Certified bond orders and charges of as-indacene in the Pariser–Parr–Pople model

The molecule is C₁₂H₈, with the SMILES C1=CC2=CC=C3C=CC=C3C2=C1. Its 12 carbons, numbered in that order, have one π orbital each, and the 14 bonds are 1–2–…–12, 1–12, 3–11 and 6–10. The Hamiltonian is H = −t Σ hᵢⱼ + U Σ nᵢ↑nᵢ↓ + Σ Vᵢⱼ(nᵢ − 1)(nⱼ − 1), where hᵢⱼ = Σσ (c†ᵢσ cⱼσ + h.c.) hops along a bond. Here t = 2.4 eV and U = 11.26 eV. The geometry is idealized as flat, with bonds of 1.4 Å and regular rings. The last sum has each pair of atoms once. At r Å apart, Vᵢⱼ is Ohno's form U/√(1 + (Ur/14.4)²) rounded to 0.01 eV, which at the shortest distances gives 7.59 eV at 1.40 Å, 5.54 eV at 2.265 Å and 5.25 eV at 2.425 Å.

Consider the lowest state of this finite lattice model with 12 π electrons and total spin S = Sᶻ = 0, or the equal mixture if there are several. We bound its expectation values of 12 local operators X, such as h₁₂, n₁, n₉↑n₉↓ and S₁·S₂. A bond's order is ⟨hᵢⱼ⟩/2.

Bounds are rounded outwards (lower ones down, upper ones up, after a tiny safety margin that can shift even round values). Ratios and percentages come from the printed numbers.

The Hückel levels are −5.905, −4.651, −3.394, −2.400, −1.998, −0.731, −0.574, 2.400, 3.394, 4.079, 4.214 and 5.565 eV, so 12 free electrons close a shell below a gap of 0.157 eV. Atom by atom, the frontier orbitals are (0.25, 0.41, −0.13, −0.10, 0.10, 0.13, −0.41, −0.25, 0.34, 0.36, −0.36, −0.34) at −0.731 eV and (0.20, −0.32, −0.28, 0.37, 0.37, −0.28, −0.32, 0.20, 0.37, −0.11, −0.11, 0.37) at −0.574 eV. A Lanczos vector of spin 0 over 853,776 determinants shows that the lowest singlet has ⟨H⟩ ≤ −27.4939 eV, against −25.9059 eV for the best determinant found, a correlation energy of 1.5880 eV. So that singlet's ⟨X⟩ lies between the least and greatest values over all moments that obey its ceiling on ⟨H⟩, make ⟨A†B⟩ a positive semidefinite matrix, and have ⟨A†Z⟩ = 0 for Z = Σnᵢ − 12 and the total Sᶻ and S⁺. They are also invariant under spin rotations and the symmetry (1↔8, 2↔7, 3↔6, 4↔5, 9↔12, 10↔11). A and B run over 1, cᵢσ, nᵢ, nᵢ↑nᵢ↓, cᵢ↑cᵢ↓ and the spins Sᵢ and the families below, together with adjoints, spin-rotated images and i ↔ j.

level | added | moments | ⟨H⟩ ≥ | room under the ceiling | room/correlation energy | seconds for all X
1 | nᵢ↓cᵢ↑ on the 12 atoms | 360 | −33.4973 | 6.0034 | 378% | 3.1
2 | c†ᵢσ cⱼσ′ and cᵢσ cⱼσ′ on the 14 bonds | 904 | −30.8544 | 3.3605 | 212% | 19
3 | Sᶻᵢcⱼ↑ + S⁻ᵢcⱼ↓ on the 14 bonds | 1332 | −29.9807 | 2.4868 | 157% | 46
4 | stationarity conditions, ⟨[H, A†B]⟩ = 0, true of any eigenstate, for A and B of the form cᵢ↑ or nᵢ↓cᵢ↑ | 1452 | −29.9802 | 2.4863 | 157% | 56

Each end of each interval on ⟨X⟩ has its own verified certificate.

X | free electrons | level 1 | level 2 | level 3 | level 4 | symmetry-averaged trial state
h₁₂ | 1.581 | [−0.52, 2.01] | [0.06, 1.94] | [0.172, 1.909] | [0.175, 1.909] | 1.333
h₁,₁₂ | 0.989 | [−0.53, 2.01] | [0.04, 1.94] | [0.148, 1.903] | [0.151, 1.902] | 1.119
h₂₃ | 0.777 | [−0.59, 1.99] | [−0.06, 1.85] | [0.043, 1.800] | [0.056, 1.799] | 0.814
h₃₄ | 1.403 | [−0.53, 2.00] | [−0.06, 1.88] | [0.094, 1.839] | [0.094, 1.834] | 1.260
h₃,₁₁ | 0.928 | [−0.60, 1.94] | [−0.11, 1.74] | [−0.008, 1.658] | [0.000, 1.656] | 0.881
h₁₂ − h₂₃ | 0.804 | [−2.17, 2.32] | [−1.51, 1.76] | [−1.409, 1.663] | [−1.406, 1.656] | 0.519
n₁ | 1.069 | [0.24, 1.79] | [0.42, 1.61] | [0.495, 1.530] | [0.683, 1.321] | 1.034
n₄ | 0.811 | [0.33, 1.59] | [0.50, 1.43] | [0.563, 1.366] | [0.702, 1.217] | 0.974
n₉↑n₉↓ | 0.239 | [−0.01, 0.80] | [−0.01, 0.63] | [0.000, 0.574] | [0.006, 0.478] | 0.153
n₁₀↑n₁₀↓ | 0.309 | [−0.01, 0.75] | [−0.01, 0.60] | [0.008, 0.552] | [0.022, 0.468] | 0.217
S₁·S₂ | −0.234 | [−0.73, 0.73] | [−0.64, 0.24] | [−0.588, 0.140] | [−0.588, 0.140] | −0.283
S₃·S₁₁ | −0.081 | [−0.69, 0.69] | [−0.55, 0.25] | [−0.463, 0.139] | [−0.463, 0.139] | −0.098

No level proves that bond 1–2 has a higher order than 2–3, that the interaction lowers ⟨n₉↑n₉↓⟩, that the interaction lowers ⟨S₁·S₂⟩, that atom 1 has a negative π charge or that atom 4 has a positive π charge, as in the trial state. Subtracting level 4's intervals of h₁₂ and h₂₃ would give [−1.624, 1.853], 1.14 times as wide as bounding the difference itself. Stationarity narrows the intervals by 0% for S₁·S₂ up to 38% for n₁.

A worse trial state raises the ceiling. At level 3 the interval for h₂₃ then grows like this:

ceiling raised by | room | interval | width/√room
0 | 2.4868 | [0.043, 1.800] | 1.1
2 | 4.4868 | [−0.330, 1.927] | 1.1
7 | 9.4868 | [−0.988, 2.001] | 0.97
40 | 42.4868 | [−2.001, 2.001] | 0.61

From the first row to the third, the width goes as the room to the power 0.40.